Exact dimer ground states of a spin-(1, 1, ½, ½) chain with two dimers per cell

Each cell n ∈ ℤ has spins aₙ, bₙ, cₙ and dₙ of lengths 1, 1, ½ and ½ (ħ = 1), in that order. With Tₙ = aₙ + bₙ and Uₙ = cₙ + dₙ,

H = D + λV, D = Σₙ [0.5 Tₙ² + 0.5 Uₙ²], V = Σₙ [dₙ·Tₙ₊₁ + cₙ·Tₙ + bₙ₊₁·Uₙ].

Singlets on these dimers have energy 0. Bracket the range −λ₋ ≤ λ ≤ λ₊ in which no state is lower.

Bounds are rounded outwards (lower ones down, upper ones up), but values after ≈ are rounded to the nearest. Percentages come from the printed bounds.

If C is a spin, or a sum of spins, outside a dimer of total spin T, and has length at most ℓ, then −r T²/2 ≤ C·T ≤ ℓ T²/2, with r = 1 for ℓ = ½ and ℓ + 1 otherwise, the triplet being the worst case. H ≥ 0 as long as each dimer's term in D pays for its terms in λV.

For λ > 0, the terms of V, grouped by dimer, obey (dₙ₋₁ + cₙ)·Tₙ ≥ −2 Tₙ²/2 and bₙ₊₁·Uₙ ≥ −2 Uₙ²/2, so λ₊ ≥ 1/2. H is also the sum of the translates of

0.5 T₂² + 0.5 U₁² + λ[d₁·T₂ + c₂·T₂ + b₂·U₁],

which on c₁…c₂ first turns negative at |λ| = 0.5772 for total spin ½, 0.8094 for 3/2 and 2.8186 for 5/2 (and no sooner for any other), so λ₊ ≥ 0.577.

Any state with ⟨λV⟩ < 0 wins once |λ| > ⟨D⟩/|⟨V⟩|. Trial states that gained little or nothing are left out. As a product state that repeats every two cells, couple a₁ with c₁ to total spin ½, pointing up, so that ⟨a₁·c₁⟩ = −1, ⟨aᶻ₁⟩ = 2/3 and ⟨cᶻ₁⟩ = −1/6; couple d₁ + a₂ (spin 3/2) with b₂ to total spin ½, pointing up, so that ⟨d₁·b₂⟩ = −5/6, ⟨a₂·b₂⟩ = −5/3, ⟨dᶻ₁⟩ = 5/18, ⟨aᶻ₂⟩ = 5/9 and ⟨bᶻ₂⟩ = −1/3; couple c₂ + d₂ (spin 1) with b₃ to a singlet, so that, for example, ⟨c₂·b₃⟩ = −1. Per cell this has ⟨D⟩ = 109/54 and ⟨V⟩ = −23/9, so λ₊ ≤ 109/138 ≈ 0.7899. The best state of a finite run, with singlets elsewhere, gives λ₊ ≤ 0.7693 on c₁…b₂ (total spin 1), 0.7036 on c₁…d₂ (1), 0.6539 on c₁…b₃ (1) and 0.6404 on c₁…d₃ (1). Matrix-product states of bond dimension χ give λ₊ ≤ 1.5675/2.6681 ≤ 0.5875 (χ = 8) and 1.4810/2.5279 ≤ 0.5859 (χ = 16). Sharing each term among its copies in a cluster, equally or optimally, gives these lower bounds on λ₊:

best cluster tried of each length | equal shares | optimized | short of 0.5859 by | time
c₁…c₂ | 0.5772 | 0.5772 | 1.5% | 0.02 s
c₁…d₂ | 0.496 | 0.5774 | 1.5% | 0.03 s
a₁…c₂ | 0.474 | 0.5776 | 1.4% | 0.05 s
c₁…b₃ | 0.533 | 0.5815 | 0.75% | 0.1 s
c₁…c₃ | 0.5772 | 0.5839 | 0.34% | 0.4 s
b₁…c₃ | 0.5772 | 0.5839 | 0.34% | 5 s

So 0.5839 ≤ λ₊ ≤ 0.5859. The lower bound comes from the row c₁…c₃, and the upper from the state with χ = 16, by separate certificates that are not printed.

For λ < 0, the terms of −V, grouped by dimer, obey −(dₙ₋₁ + cₙ)·Tₙ ≥ −Tₙ²/2 and −bₙ₊₁·Uₙ ≥ −Uₙ²/2, so λ₋ ≥ 1. H is also the sum of the translates of

0.5 T₂² + 0.5 U₁² + λ[d₁·T₂ + c₂·T₂ + b₂·U₁],

which on c₁…c₂ first turns negative at |λ| = 1.6431 for total spin ½, 1.0262 for 3/2, 1.1244 for 5/2 and 1.3333 for 7/2, so λ₋ ≥ 1.026.

As a product state that repeats every cell, couple c₁ + b₂ (spin 3/2) with a₂ to total spin ½, pointing up, so that ⟨c₁·a₂⟩ = −5/6, ⟨a₂·b₂⟩ = −5/3, ⟨cᶻ₁⟩ = 5/18, ⟨bᶻ₂⟩ = 5/9 and ⟨aᶻ₂⟩ = −1/3; point d₁ up. Per cell this has ⟨D⟩ = 11/9 and ⟨V⟩ = 77/81, so λ₋ ≤ 9/7 ≈ 1.2857. Finite runs give λ₋ ≤ 1.1684 on c₁…d₂ (total spin 1), 1.1025 on c₁…b₃ (1) and 1.0814 on c₁…d₃ (1). Matrix-product states give λ₋ ≤ 1.0952/1.0246 ≤ 1.069 (χ = 8), 1.00586/0.94853 ≤ 1.0605 (χ = 16) and 1.01297/0.95633 ≤ 1.0593 (χ = 32). Clusters give these lower bounds on λ₋:

best cluster tried of each length | equal shares | optimized | short of 1.0593 by | time
c₁…c₂ | 1.026 | 1.026 | 3.1% | 0.02 s
b₁…c₂ | 1.026 | 1.026 | 3.1% | 0.02 s
a₁…c₂ | 0.829 | 1.0329 | 2.5% | 0.05 s
d₁…c₃ | 1.025 | 1.035 | 2.3% | 0.1 s
c₁…c₃ | 1.026 | 1.039 | 1.9% | 0.5 s
b₁…c₃ | 1.026 | 1.039 | 1.9% | 5 s

So 1.039 ≤ λ₋ ≤ 1.0593. The lower bound comes from the row c₁…c₃, and the upper from the state with χ = 32, by separate certificates that are not printed.